Cutting a C₂₁H₁₅ radical with four hexagons into fragments: lower bounds in the Hubbard model

The molecule is C₂₁H₁₅, with the SMILES [CH2]C1=CC(=CC2=CC=CC=C2)C2=C3C(=CC=C2)C=CC=C13. Its 21 carbons, numbered in that order, have one π orbital each, and the 24 bonds are 1–2–…–11, 12–13–14–15–16–17, 18–19–20–21, 2–21, 4–12, 6–11, 12–17, 13–21 and 14–18. The Hamiltonian is H = −t Σ hᵢⱼ + U Σ nᵢ↑nᵢ↓, where hᵢⱼ = Σσ (c†ᵢσ cⱼσ + h.c.) hops along a bond. Here t = 1 and U = 12, so energies are in units of t.

We bound E₀, the lowest energy of this finite lattice model with 21 π electrons, using interacting pieces of at most six atoms.

Bounds are rounded outwards (lower ones down, upper ones up). Gaps and percentages come from the printed numbers.

From above, the best determinant found gives −3.961 and a matrix-product state of bond dimension 300 gives E₀ ≤ −5.171, with a hopping energy of −10.1. For a lower bound, put xᵢ = nᵢ − 1 and qᵢ = xᵢ²/2. Since Σxᵢ = 0, the on-site terms equal 12Σqᵢ. If H is cut into pieces, E₀ is at least the sum of their lowest eigenvalues, each taken over all electron numbers N and spins S (Anderson's bound).

Start with the bonds. Each term is shared equally among those of the 24 pieces that contain it. Like pieces share a row.

piece | how many | N, S | energy ≥
−h₁₂ + 12q₁ + 4q₂ | 1 | 2, 0 | −0.47214
−h₂₃ + 4q₂ + 6q₃ | 10 | 2, 0 | −0.70157
−h₂,₂₁ + 4(q₂ + q₂₁) | 5 | 2, 0 | −0.82843
−h₇₈ + 6(q₇ + q₈) | 8 | 2, 0 | −0.60556

So E₀ ≥ −0.47214 − 10×0.70157 − 5×0.82843 − 8×0.60556 = −16.47447. The pieces' ground states disagree: ⟨q₂⟩ is 0.026 in {1, 2} but 0.073 in {2, 21} (the symmetry-averaged trial state has 0.024). Moving a little of a term to the piece where it contributes the higher energy raises the sum.

The next table tunes the shares, then adds a free-electron piece that spans the whole graph (its minimum is −Σ|one-electron levels|), and then lets overlapping pieces trade terms Sᵢ·Sⱼ, xᵢxⱼ and longer hops that cancel in the sum. A piece that lies inside a larger one is dropped. A linking piece is a bond that those rings miss, with its neighbours if that makes at most six.

pieces | how many | atoms in each | equal | tuned | free piece | trades | gap/hopping energy | seconds
bonds | 24 | 2 | −16.475 | −16.204 | −15.998 | −15.998 | 107% | 4.1
stars (an atom and its neighbours) | 20 | 3–4 | −8.833 | −6.458 | −6.458 | −6.335 | 12% | 11
connected triples | 34 | 3 | −9.816 | −7.793 | −7.793 | −7.748 | 26% | 18
hexagons with linking pieces | 7 | 4–6 | −6.929 | −6.256 | −6.256 | −6.136 | 9.6% | 25
connected sets of four | 55 | 4 | −9.386 | −6.172 | −6.172 | −5.937 | 7.6% | 130
bonds with all their neighbours | 23 | 4–6 | −8.225 | −5.844 | −5.844 | −5.671 | 5.0% | 87

For the bonds with all their neighbours, the three steps remove 78%, 0% and 6% of the equal shares' gap. The connected sets of four end above the hexagons with linking pieces, although the latter have up to six atoms.

Here is a whole certificate on the hexagons with linking pieces, with the shares from the column “tuned” rounded. A piece's slack is its mean in the trial state less its bound.

piece | copies | N, S | energy ≥ | slack
−h₁₂ − 0.7(h₂₃ + h₂,₂₁) + 12q₁ + 11.8q₂ + 2.3q₃ − 0.2q₂₁ | 1 | 3, 1/2 or 5, 1/2 | −0.650 | 0.101
−0.3(h₂₃ + h₂,₂₁) − 0.4(h₃₄ + h₄,₁₂) − 0.5(h₁₂,₁₃ + h₁₃,₂₁) + 0.2q₂ + 7.8q₃ + q₄ + 5.3q₁₂ + 4.7q₁₃ + 5.5q₂₁ | 1 | 6, 0 | −0.678 | 0.300
−0.6(h₃₄ + h₄,₁₂) − 0.8h₄₅ − 0.2h₅₆ + 1.9q₃ + 11.1q₄ + 6.3q₅ − 0.1q₆ + 0.5q₁₂ | 1 | 4, 1 or 6, 1 | −0.581 | 0.120
−0.2h₄₅ − 0.8h₅₆ − 0.5(h₆₇ + h₆,₁₁) − 0.1q₄ + 5.7q₅ + 12.4q₆ + 0.7(q₇ + q₁₁) | 1 | 4, 1 or 6, 1 | −0.478 | 0.097
−0.5(h₆₇ + h₆,₁₁) − (h₇₈ + h₈₉ + h₉,₁₀ + h₁₀,₁₁) − 0.3q₆ + 11.3(q₇ + q₁₁) + 12(q₈ + q₉ + q₁₀) | 1 | 6, 0 | −1.208 | 0.033
−0.5(h₁₂,₁₃ + h₁₃,₁₄) − (h₁₂,₁₇ + h₁₄,₁₅ + h₁₅,₁₆ + h₁₆,₁₇) + 6.2q₁₂ + 3.8q₁₃ + 6q₁₄ + 12(q₁₅ + q₁₆ + q₁₇) | 1 | 6, 0 | −1.368 | 0.253
−0.5(h₁₃,₁₄ + h₁₃,₂₁) − (h₁₄,₁₈ + h₁₈,₁₉ + h₁₉,₂₀ + h₂₀,₂₁) + 3.5q₁₃ + 6q₁₄ + 12(q₁₈ + q₁₉ + q₂₀) + 6.7q₂₁ | 1 | 6, 0 | −1.361 | 0.247

So E₀ ≥ −0.650 − 0.678 − 0.581 − 0.478 − 1.208 − 1.368 − 1.361 = −6.324. The slacks add up to 1.151, which is this certificate's gap up to rounding, and 26% of that lies in the piece on {2, 3, 4, 12, 13, 21}. The best entry in the table of all the cuts gives −5.671 ≤ E₀ ≤ −5.171.